Ground-state bootstrap of four planar rotors with gear-like coupling

The angles φⱼ have period 2π, and nⱼ = −i ∂/∂φⱼ has no cut-off. H = n₁² + n₂² + n₃² + 0.5n₄² + V, with
  V = −4 cos φ₁ − 4 cos φ₃ − cos(φ₁ + φ₃) − cos(2φ₁ + φ₄) − cos(2φ₂ + φ₃).
Bound the ground energy E₀ on both sides.

Bounds are rounded outwards (lower ones down, upper ones up). Gaps and growth factors come from the printed numbers.

The ground state is invariant under φ₂ → φ₂ + π and (φ₁, φ₂, φ₃, φ₄) → (−φ₁, −φ₂, −φ₃, −φ₄). For an angle θ, write i[H, θ] = 2κm with [θ, m] = i, and V′ = i[m, V]. The stationarity of m sin tθ is the recursion 2κt⟨m cos tθ m⟩ = ⟨V′ sin tθ⟩ − ½κt³⟨cos tθ⟩. For instance, at t = 1:
  θ = 2φ₁ + φ₄: κ = 4.5, m = (4n₁ + n₄)/9, V′ = (16 sin φ₁ + 4 sin(φ₁ + φ₃) + 9 sin(2φ₁ + φ₄))/9
    ⟨m cos θ m⟩ = (18 + 32⟨cos(φ₁ + φ₄)⟩ − 81⟨cos(2φ₁ + φ₄)⟩ + 8⟨cos(φ₁ − φ₃ + φ₄)⟩ − 32⟨cos(3φ₁ + φ₄)⟩ − 8⟨cos(3φ₁ + φ₃ + φ₄)⟩ − 18⟨cos(4φ₁ + 2φ₄)⟩)/324
  θ = φ₁ + φ₃: κ = 2, m = 0.5n₁ + 0.5n₃, V′ = 2 sin φ₁ + 2 sin φ₃ + sin(φ₁ + φ₃) + sin(2φ₁ + φ₄) + 0.5 sin(2φ₂ + φ₃)
    ⟨m cos θ m⟩ = (2 + 4⟨cos φ₁⟩ + 4⟨cos φ₃⟩ − 4⟨cos(φ₁ + φ₃)⟩ − 4⟨cos(2φ₁ + φ₃)⟩ − 4⟨cos(φ₁ + 2φ₃)⟩ + 2⟨cos(φ₁ − φ₃ + φ₄)⟩ + ⟨cos(φ₁ − 2φ₂)⟩ − 2⟨cos(2φ₁ + 2φ₃)⟩ − 2⟨cos(3φ₁ + φ₃ + φ₄)⟩ − ⟨cos(φ₁ + 2φ₂ + 2φ₃)⟩)/16

For a real periodic F, H is the local energy ε = (H exp F)/exp F plus a positive form in the operators ∂ⱼ − ∂ⱼF. Take
  F = 1.23 cos φ₁ + 1.29 cos φ₃ + 0.13 cos(φ₁ + φ₃) + 0.13 cos(2φ₁ + φ₄) + 0.15 cos(2φ₂ + φ₃)
  ∂₁F = −1.23 sin φ₁ − 0.13 sin(φ₁ + φ₃) − 0.26 sin(2φ₁ + φ₄)
  ∂₂F = −0.3 sin(2φ₂ + φ₃)
  ∂₃F = −1.29 sin φ₃ − 0.13 sin(φ₁ + φ₃) − 0.15 sin(2φ₂ + φ₃)
  ∂₄F = −0.13 sin(2φ₁ + φ₄)
  ε = −1.699675 − 2.9377 cos φ₁ − 2.8699 cos φ₃ + 0.75645 cos 2φ₁ − 0.74 cos(φ₁ + φ₃) − 0.3198 cos(φ₁ + φ₄) − 0.1935 cos 2φ₂ + 0.83205 cos 2φ₃ + 0.1599 cos(2φ₁ + φ₃) − 0.415 cos(2φ₁ + φ₄) + 0.1677 cos(φ₁ + 2φ₃) − 0.0338 cos(φ₁ − φ₃ + φ₄) − 0.0195 cos(φ₁ − 2φ₂) − 0.25 cos(2φ₂ + φ₃) + 0.3198 cos(3φ₁ + φ₄) + 0.0169 cos(2φ₁ + 2φ₃) + 0.1935 cos(2φ₂ + 2φ₃) + 0.0338 cos(3φ₁ + φ₃ + φ₄) + 0.0195 cos(φ₁ + 2φ₂ + 2φ₃) + 0.038025 cos(4φ₁ + 2φ₄) + 0.05625 cos(4φ₂ + 2φ₃)
A sum of squares proves ε ≥ −7.32, so E₀ ≥ −7.32.

At level L, an operator O combines products of up to L of V's exponentials, and of up to L − 1 with one nⱼ. Every state has ⟨O†O⟩ ≥ 0, and the ground state is stationary and has ⟨O†[H, O]⟩ ≥ 0 too. The least and greatest ⟨H⟩ that they allow bound E₀, by exactly checked semidefinite duals. The gap is from the lower bound to the best trial energy, relative to the zero-point energy, E₀ − min V ≈ 4.64.

L | operators | lower, from ⟨O†O⟩ alone | lower | upper | gap | seconds
1 | 15 | −6.87 | −6.71 | none | 0.075 | 0.08
2 | 99 | −6.401 | −6.383 | −0.57 | 0.0041 | 100

Trial states give E₀ ≤ −6.286 (a product state) and E₀ ≤ −6.364 (all |nⱼ| ≤ 6). With constraints left out at level 2:

restriction | lower | distance from the best trial energy grows by
no new operator uses 2φ₁ + φ₄ | −6.437 | ×3.8
no new operator uses φ₁ + φ₃ | −6.384 | ×1.1
no new operator uses φ₃ | −6.391 | ×1.4

The constraints bound other means too. The last two columns are uncertified.

mean of | certified at level 2, with ⟨H⟩ ≤ the trial energy | an optimum of ⟨O†O⟩ ≥ 0 at level 1 | product state
cos(φ₁ + φ₃) | [0.7292, 0.7384] | 0.74 | 0.72
cos(2φ₁ + φ₄) | [0.384, 0.456] | 0.53 | 0.35

The harmonic approximation min V + ½Σω, with min V ≈ −11 and ω ≈ 0.73, 2.33, 3.73, 4.38, gives −5.415, which is provably too high.